The order of the low levels of two electrons on charges 3/2, 3/2 and 1 (equilateral triangle, R = 2.5 bohr)

Two electrons move in the continuum around fixed point charges: X(1), X(2) and X(3) form an equilateral triangle of side R, where R = 2.5. In atomic units Ĥ = h₁ + h₂ + 1/r₁₂, with h = −∇²/2 − (3/2)/r_X(1) − (3/2)/r_X(2) − 1/r_X(3). Energies omit the Coulomb energy among the centres, 2·(3/2)/2.5 + (9/4)/2.5 = 2.1. The point group is C2v, with X(1) at (0, 1.25, −0.54), X(2) at (0, −1.25, −0.54) and X(3) at (0, 0, 1.62). Levels are numbered 1¹A₁, 2¹A₁, … in each sector. How much of their order can be proved?

Bounds are rounded outwards (lower ones down, upper ones up). Gaps come from the printed numbers.

The states of h below −0.407 are counted by the eigenvalues above 1 of its Birman–Schwinger kernel. Expanding that in 1518 Sturmians, with a bound on the rest, shows that eigenvalue number 29 is at most 0.969, so there are only 28: 12×a₁ + 7×b₂ + 6×b₁ + 3×a₂. Gaussian orbitals |i⟩ approximate those, and 2×b₁ + 3×a₁ + 2×b₂ + a₂ more allow for correlation. Bounds on their residuals prove h ≥ Σ eᵢ|i⟩⟨i| − 0.407(1 − P), where P projects on all 36. These are the main ones used below, with their radius about the centre of charge, their mean inverse distance from each kind of centre (which shows where they sit) and their e:

orbital | √⟨r²⟩ | ⟨1/r_X(1)⟩ | ⟨1/r_X(3)⟩ | e
1a₁ | 1.53 | 0.91 | 0.48 | −2.2873
1b₂ | 1.74 | 1.02 | 0.40 | −1.9693
2a₁ | 2.00 | 0.49 | 1.08 | −1.5721
1b₁ | 2.34 | 0.46 | 0.41 | −1.1856
3a₁ | 2.6 | 0.52 | 0.36 | −0.9854
4a₁ | 3.2 | 0.41 | 0.35 | −0.9745
2b₂ | 2.9 | 0.41 | 0.46 | −0.9239
1a₂ | 3.2 | 0.39 | 0.32 | −0.8146

Without repulsion a configuration has its bare energy, the sum of its e. A state with an electron outside P is only known to lie above −2.2873 − 0.407 = −2.6943, a ceiling on every bound from these orbitals. Bazley's projection restores part of the repulsion: by Cauchy–Schwarz, 1/r₁₂ is at least the operator that is (Q r₁₂ Q)⁻¹ on a set Q of configurations and 0 elsewhere, so that replacement lowers every level. Here Q holds all 1296 products, and the true Ĥ in the same space gives upper bounds (26 s). Each gap is relative to the level's distance below the one-electron ion at −2.286.

level | leading configuration (uncertified) | its bare energy | lower | upper | gap
1¹A₁ | (1a₁)² 89% | −2.2873 − 2.2873 = −4.5746 | −4.010 | −3.993 | 1.0%
1³B₂ | 1a₁ 1b₂ 99% | −2.2873 − 1.9693 = −4.2566 | −3.851 | −3.843 | 0.51%
1¹B₂ | 1a₁ 1b₂ 84% | −2.2873 − 1.9693 = −4.2566 | −3.502 | −3.452 | 4.3%
1³A₁ | 1a₁ 2a₁ 98% | −2.2873 − 1.5721 = −3.8594 | −3.463 | −3.451 | 1.0%
2¹A₁ | 1a₁ 2a₁ 69% | −2.2873 − 1.5721 = −3.8594 | −3.436 | −3.418 | 1.6%
3¹A₁ | (1b₂)² 55% | −1.9693 − 1.9693 = −3.9386 | −3.249 | −3.193 | 6.2%
2³B₂ | 1b₂ 2a₁ 98% | −1.9693 − 1.5721 = −3.5414 | −3.156 | −3.144 | 1.4%
2¹B₂ | 1b₂ 2a₁ 77% | −1.9693 − 1.5721 = −3.5414 | −3.112 | −3.087 | 3.1%
1³B₁ | 1a₁ 1b₁ 96% | −2.2873 − 1.1856 = −3.4729 | −3.083 | −3.075 | 1.0%
1¹B₁ | 1a₁ 1b₁ 90% | −2.2873 − 1.1856 = −3.4729 | −3.034 | −3.019 | 2.0%
2³A₁ | 1a₁ 4a₁ 90% | −2.2873 − 0.9745 = −3.2618 | −2.941 | −2.934 | 1.1%
4¹A₁ | 1a₁ 4a₁ 82% | −2.2873 − 0.9745 = −3.2618 | −2.907 | −2.894 | 2.1%
3³A₁ | 1a₁ 3a₁ 88% | −2.2873 − 0.9854 = −3.2727 | −2.896 | −2.880 | 2.7%
3³B₂ | 1a₁ 2b₂ 87% | −2.2873 − 0.9239 = −3.2112 | −2.882 | −2.872 | 1.7%
5¹A₁ | 1a₁ 3a₁ 65% | −2.2873 − 0.9854 = −3.2727 | −2.858 | −2.830 | 5.1%
3¹B₂ | 1a₁ 2b₂ 67% | −2.2873 − 0.9239 = −3.2112 | −2.848 | −2.823 | 4.7%
1¹A₂ | 1a₁ 1a₂ 54% | −2.2873 − 0.8146 = −3.1019 | −2.828 | −2.821 | 1.3%
1³A₂ | 1a₁ 1a₂ 56% | −2.2873 − 0.8146 = −3.1019 | −2.810 | −2.801 | 1.7%

The same calculation puts every other level at −2.790 or above, so exactly 10·1 + 8·3 = 34 states lie lower, counting each level's spin and spatial degeneracy. The proved order is 1¹A₁ < 1³B₂ < {1¹B₂, 1³A₁} < 2¹A₁ < 3¹A₁ < 2³B₂ < 2¹B₂ < 1³B₁ < 1¹B₁ < 2³A₁ < {4¹A₁, 3³A₁, 3³B₂} < {5¹A₁, 3¹B₂, 1¹A₂} < 1³A₂, with chains of overlapping enclosures in braces. Within braces, 4¹A₁ lies below 3³B₂; 5¹A₁ lies below 1¹A₂. Repulsion puts 2¹A₁ below 3¹A₁, although 1a₁ 2a₁ starts 0.0792 above (1b₂)².

Separate Temple–Lehmann bounds with correlated Gaussians narrow 1¹A₁ to [−3.9951883, −3.9951756], 1³B₂ to [−3.84415624, −3.84415162] and 1¹B₂ to [−3.4602012, −3.4601651].

Where one configuration makes up at least half of both a triplet and a singlet of the same symmetry, the best of these enclosures test Hund's rule. The means are those of the pure configuration in each spin:

configuration | levels | ⟨r₁₂⟩ | ⟨1/r₁₂⟩ | singlet − triplet | lower level
1a₁ 1b₂ | 1³B₂, 1¹B₂ | 2.62, 1.44 | 0.423, 0.945 | [0.38395042, 0.38399114] | triplet
1a₁ 2a₁ | 1³A₁, 2¹A₁ | 2.67, 2.30 | 0.421, 0.563 | [0.015, 0.045] | triplet
1b₂ 2a₁ | 2³B₂, 2¹B₂ | 2.73, 2.62 | 0.410, 0.486 | [0.032, 0.069] | triplet
1a₁ 1b₁ | 1³B₁, 1¹B₁ | 2.73, 2.44 | 0.423, 0.520 | [0.041, 0.064] | triplet
1a₁ 4a₁ | 2³A₁, 4¹A₁ | 3.28, 3.17 | 0.359, 0.434 | [0.027, 0.047] | triplet
1a₁ 3a₁ | 3³A₁, 5¹A₁ | 2.77, 2.65 | 0.429, 0.522 | [0.022, 0.066] | triplet
1a₁ 2b₂ | 3³B₂, 3¹B₂ | 3.19, 3.15 | 0.370, 0.416 | [0.024, 0.059] | triplet
1a₁ 1a₂ | 1³A₂, 1¹A₂ | 3.26, 3.22 | 0.364, 0.397 | [−0.027, −0.011] | singlet